The magnetization curve of the spin-(½, 2, ½, 1) Heisenberg chain of linked three-pointed stars

Each cell n ∈ ℤ has spins aₙ, bₙ, cₙ and dₙ of lengths ½, 2, ½ and 1 (ħ = 1), and

H = H₀ − h Sᶻ_total, with H₀ = Σₙ [aₙ·bₙ + bₙ·cₙ + bₙ·dₙ + 0.25 dₙ·aₙ₊₁].

Bound M, the ground state's Sᶻ per cell, for h ≥ 0.

Bounds on energies, M and h are rounded outwards (lower ones down, upper ones up). Widths come from the printed bounds.

Let e(h) be the ground-state energy per cell. At h = 0.8, the translates of

K = a₂·b₂ + b₂·c₂ + b₂·d₂ + 0.25 d₁·a₂ − 0.75 aᶻ₂ − 0.05 aᶻ₃ − 0.8 bᶻ₂ − 0.8 cᶻ₂ − 0.8 dᶻ₂

add up to H. The lowest sectors of K begin at −5.989 for total Sᶻ = −3/2 (54 states), −6.039 for −½ (65), −6.075 for ½ (65) and −6.0791 for 3/2 (54). So e(0.8) ≥ −6.080.

Below, L ≤ e comes in the same way from clusters of up to seven spins, with the best added operator that cancels between translates. These are separate certificates, which are not printed, and L(0.8) = −6.022 improves on the bound from K. A matrix-product state with ⟨H₀⟩ ≤ ε and magnetization m (both rounded safely) gives e ≤ U = ε − hm, rounded up. Reversing all spins shows that M ≥ 0 for h > 0. A ground state at h is a trial state at h′, so (h′ − h)M ≤ U(h) − L(h′), and the best h′ on each side gives the last column. A cluster certificate proves M = 4 for h > 4.138.

h | ε | m | U | L | proved M
0 | −6.0107 | 0 | −6.0107 | −6.0151 | within ±0.014
0.4 | −6.0107 | 0 | −6.0107 | −6.016 | 0 to 0.029
0.8 | −6.0107 | 0 | −6.0107 | −6.022 | 0 to 0.54
1.2 | −5.0073 | 1 | −6.2073 | −6.226 | 0.46 to 1.03
1.6 | −5.0073 | 1 | −6.6073 | −6.6168 | 0.95 to 1.16
2 | −4.1602 | 1.4399 | −7.04 | −7.068 | 1.05 to 1.89
2.4 | −2.9823 | 2 | −7.7823 | −7.79201 | 1.78 to 2.03
2.8 | −2.9823 | 2 | −8.5823 | −8.5916 | 1.97 to 2.42
3.2 | 0.0621 | 3 | −9.5379 | −9.5466 | 2.36 to 3.01
3.6 | 0.0621 | 3 | −10.7379 | −10.7419 | 2.978 to 3.043
4 | 0.8664 | 3.2016 | −11.94 | −11.955 | 2.99 to 3.84
4.4 | 4.125 | 4 | −13.475 | −13.475 | 4

The trial energy −6.0107 exceeds L(0.8) by at most 0.0113, so M ≤ 0.0113/(0.8 − h) below 0.8. For 0 < h ≤ 0.6, this keeps M within 0 to 0.057. The trial state at h = 0 has, averaged over n, ⟨aₙ·bₙ⟩ = −1.494, ⟨bₙ·cₙ⟩ = −1.500, ⟨bₙ·dₙ⟩ = −2.995 and ⟨dₙ·aₙ₊₁⟩ = −0.088.

The trial energy −5.0073 − h exceeds L(1.2) by at most 0.0187 and L(1.6) by at most 0.0095, so 1 − 0.0187/(h − 1.2) ≤ M ≤ 1 + 0.0095/(1.6 − h) in between. For 1.3 ≤ h ≤ 1.5, this keeps M within 0.81 to 1.10, where 1 is 1/4 of saturation. The trial state at h = 1.2 has, averaged over n, ⟨aᶻₙ⟩ = 0.108, ⟨bᶻₙ⟩ = 0.541, ⟨cᶻₙ⟩ = 0.121, ⟨dᶻₙ⟩ = 0.229, ⟨aₙ·bₙ⟩ = −1.254, ⟨bₙ·cₙ⟩ = −1.237, ⟨bₙ·dₙ⟩ = −2.492 and ⟨dₙ·aₙ₊₁⟩ = −0.094.

The trial energy −2.9823 − 2h exceeds L(2.4) by at most 0.00971 and L(2.8) by at most 0.0093, so 2 − 0.00971/(h − 2.4) ≤ M ≤ 2 + 0.0093/(2.8 − h) in between. For 2.5 ≤ h ≤ 2.7, this keeps M within 1.90 to 2.10, where 2 is 1/2 of saturation. The trial state at h = 2.4 has, averaged over n, ⟨aᶻₙ⟩ = 0.228, ⟨bᶻₙ⟩ = 1.030, ⟨cᶻₙ⟩ = 0.257, ⟨dᶻₙ⟩ = 0.485, ⟨aₙ·bₙ⟩ = −0.786, ⟨bₙ·cₙ⟩ = −0.707, ⟨bₙ·dₙ⟩ = −1.493 and ⟨dₙ·aₙ₊₁⟩ = 0.012.

The trial energy 0.0621 − 3h exceeds L(3.2) by at most 0.0087 and L(4) by at most 0.0171, so 3 − 0.0087/(h − 3.2) ≤ M ≤ 3 + 0.0171/(4 − h) in between. For 3.3 ≤ h ≤ 3.5, this keeps M within 2.91 to 3.04, where 3 is 3/4 of saturation. The trial state at h = 3.2 has, averaged over n, ⟨aᶻₙ⟩ = 0.357, ⟨bᶻₙ⟩ = 1.515, ⟨cᶻₙ⟩ = 0.385, ⟨dᶻₙ⟩ = 0.743, ⟨aₙ·bₙ⟩ = −0.052, ⟨bₙ·cₙ⟩ = 0.055, ⟨bₙ·dₙ⟩ = 0.007 and ⟨dₙ·aₙ₊₁⟩ = 0.212.

At h = 0.4, the rows 0 and 0.8 give (−6.0151 + 6.0107)/0.4 ≤ M ≤ (−6.0107 + 6.022)/0.4. That interval depends on the cluster (a run of sites in the order a₁, b₁, c₁, d₁, a₂, …) as follows.

best of up to three clusters of each length, by the sum of both L | L(0) | L(0.8) | M(0.4) | width, as a part of saturation | time
d₁…d₂ | −6.023 | −6.043 | 0 to 0.081 | 2.0% | 0.3 s
a₁…b₂ | −6.0152 | −6.025 | 0 to 0.036 | 0.90% | 1 s
first table (up to 7 spins) | −6.0151 | −6.022 | 0 to 0.029 | 0.73% | 5 s

The rounded table can't prove an exactly flat plateau, but it limits how wide one can be. A state of magnetization M has ⟨H₀⟩ ≥ L + hM for every row of the first table. To be a ground state it must lie at or below every trial energy, which is possible only between the fields listed here for chosen values of M.

M | ⟨H₀⟩ ≥ | lowest h | highest h
0 | −6.0151 | 0 | (−5.0073 + 6.0151)/1 ≤ 1.01
1 | −5.0168 | (−5.0168 + 6.0107)/1 ≥ 0.99 | (−4.1602 + 5.0168)/(1.4399 − 1) ≤ 1.95
2 | −2.9916 | (−2.9916 + 4.1602)/(2 − 1.4399) ≥ 2.08 | (0.0621 + 2.9916)/(3 − 2) ≤ 3.06
3 | 0.0581 | (0.0581 + 2.9823)/(3 − 2) ≥ 3.04 | (0.8664 − 0.0581)/(3.2016 − 3) ≤ 4.01